A one-dimensional mixture of one Bose gas and two Fermi gases with contact repulsion

Spinless particles fill an infinite line, with ħ = 1, total density 1 and pair potentials λc δ(x − x′). We bound the ground-state energy per particle, E, at λ = 0.02, 0.2, 0.5 and 10.

Species | Density | Mass | c with A | c with B | c with C
A (boson) | 0.3 | 1 | 4 | 3 | 0
B (fermion) | 0.3 | 1 | 3 | – | 1
C (fermion) | 0.4 | 1 | 0 | 1 | –

Bounds on E and e(γ) are rounded outwards (lower ones down, upper ones up). Gaps come from the printed numbers.

A Lieb–Liniger gas of density n, inverse mass μ and coupling g has the energy density μn³e(γ)/2, with γ = g/(μn). Here e rises from γ at weak coupling to π²/3, and is enclosed from its integral equation, at the unrounded γ. The lowest state of any symmetry is bosonic, so this is a lower bound for any set of species that share μ and g. Split H into such pieces, where the μ's of those that hold a species add to at most its 1/mass, and the g's of those that hold a pair to at most its λc. The pieces' energies add to a lower bound. Like fermions never meet, so their coupling counts as ∞.

λ | Piece | n | μ | g | γ | e(γ) ≥ | Energy
0.02 | AB | 0.6 | 0.043 | 0.06 | 2.33 | 1.158 | 0.00538
0.02 | BC | 0.7 | 0.0062 | 0.02 | 4.61 | 1.701 | 0.00181
0.02 | A | 0.3 | 0.957 | 0.02 | 0.0697 | 0.06217 | 0.00080
0.02 | B | 0.3 | 0.9508 | ∞ | ∞ | 3.289 | 0.04222
0.02 | C | 0.4 | 0.9938 | ∞ | ∞ | 3.289 | 0.10460
So E ≥ 0.1548.
0.2 | AB | 0.6 | 0.43 | 0.6 | 2.33 | 1.158 | 0.0538
0.2 | BC | 0.7 | 0.062 | 0.2 | 4.61 | 1.701 | 0.0181
0.2 | A | 0.3 | 0.57 | 0.2 | 1.17 | 0.7194 | 0.0055
0.2 | B | 0.3 | 0.508 | ∞ | ∞ | 3.289 | 0.0226
0.2 | C | 0.4 | 0.938 | ∞ | ∞ | 3.289 | 0.0987
So E ≥ 0.198.
0.5 | AB | 0.6 | 0.82 | 1.5 | 3.05 | 1.364 | 0.1208
0.5 | BC | 0.7 | 0.155 | 0.5 | 4.61 | 1.701 | 0.0452
0.5 | A | 0.3 | 0.18 | 0.5 | 9.26 | 2.255 | 0.0055
0.5 | B | 0.3 | 0.025 | ∞ | ∞ | 3.289 | 0.0011
0.5 | C | 0.4 | 0.845 | ∞ | ∞ | 3.289 | 0.0889
So E ≥ 0.261.
10 | AB | 0.6 | 0.36 | 28 | 130 | 3.190 | 0.1240
10 | BC | 0.7 | 0.639 | 10 | 22.4 | 2.775 | 0.3041
10 | A | 0.3 | 0.64 | 12 | 62.5 | 3.089 | 0.0267
10 | B | 0.3 | 0.001 | ∞ | ∞ | 3.289 | 0.00004
10 | C | 0.4 | 0.361 | ∞ | ∞ | 3.289 | 0.0380
So E ≥ 0.492. Unused coupling: AB 2.

From above, a group of species shares one Lieb–Liniger wavefunction, with μ averaged over its particles and g over its pairs. Groups that overlap are independent, and add the mean field λc n n′ for each two of their species. Separate domains divide the line; n is then the density inside one, and its energy is weighted by its share.

λ | Group | Domain (share) | n | μ | g | γ | e(γ) ≤ | Energy
0.02 | A | 1 (1) | 0.3 | 1 | 0.08 | 0.267 | 0.2129 | 0.00287
0.02 | B | 1 (1) | 0.3 | 1 | ∞ | ∞ | 3.290 | 0.04442
0.02 | C | 1 (1) | 0.4 | 1 | ∞ | ∞ | 3.290 | 0.10528
Mean field adds 0.00780, so E ≤ 0.1604.
0.2 | A | 1 (1) | 0.3 | 1 | 0.8 | 2.67 | 1.261 | 0.0170
0.2 | B | 1 (1) | 0.3 | 1 | ∞ | ∞ | 3.290 | 0.0444
0.2 | C | 1 (1) | 0.4 | 1 | ∞ | ∞ | 3.290 | 0.1053
Mean field adds 0.0780, so E ≤ 0.245.
0.5 | A | 1 (1) | 0.3 | 1 | 2 | 6.67 | 2.004 | 0.0271
0.5 | B | 1 (1) | 0.3 | 1 | ∞ | ∞ | 3.290 | 0.0444
0.5 | C | 1 (1) | 0.4 | 1 | ∞ | ∞ | 3.290 | 0.1053
Mean field adds 0.1950, so E ≤ 0.372.
10 | A | 1 (0.6) | 0.5 | 1 | 40 | 80.0 | 3.132 | 0.1175
10 | C | 1 (0.6) | 2/3 | 1 | ∞ | ∞ | 3.290 | 0.2924
10 | B | 2 (0.4) | 0.75 | 1 | ∞ | ∞ | 3.290 | 0.2776
So E ≤ 0.688.

Method | λ = 0.02 | λ = 0.2 | λ = 0.5 | λ = 10
E ≥, pieces of one species (0.02 s per λ) | 0.1525 | 0.166 | 0.176 | 0.192
E ≥, pieces of up to two species (0.04 s) | 0.1548 | 0.198 | 0.261 | 0.492
E ≥, pieces of up to three species (0.04 s) | 0.1548 | 0.198 | 0.261 | 0.492
E ≤, all independent | 0.1604 | 0.245 | 0.372 | 4.093
E ≤, one group | 1.6450 | 1.645 | 1.645 | 1.645
E ≤, all apart | 0.6938 | 0.960 | 1.145 | 1.598
E ≤, best grouping | 0.1604 | 0.245 | 0.372 | 0.688
best gap/upper bound | 3.5% | 19% | 30% | 28%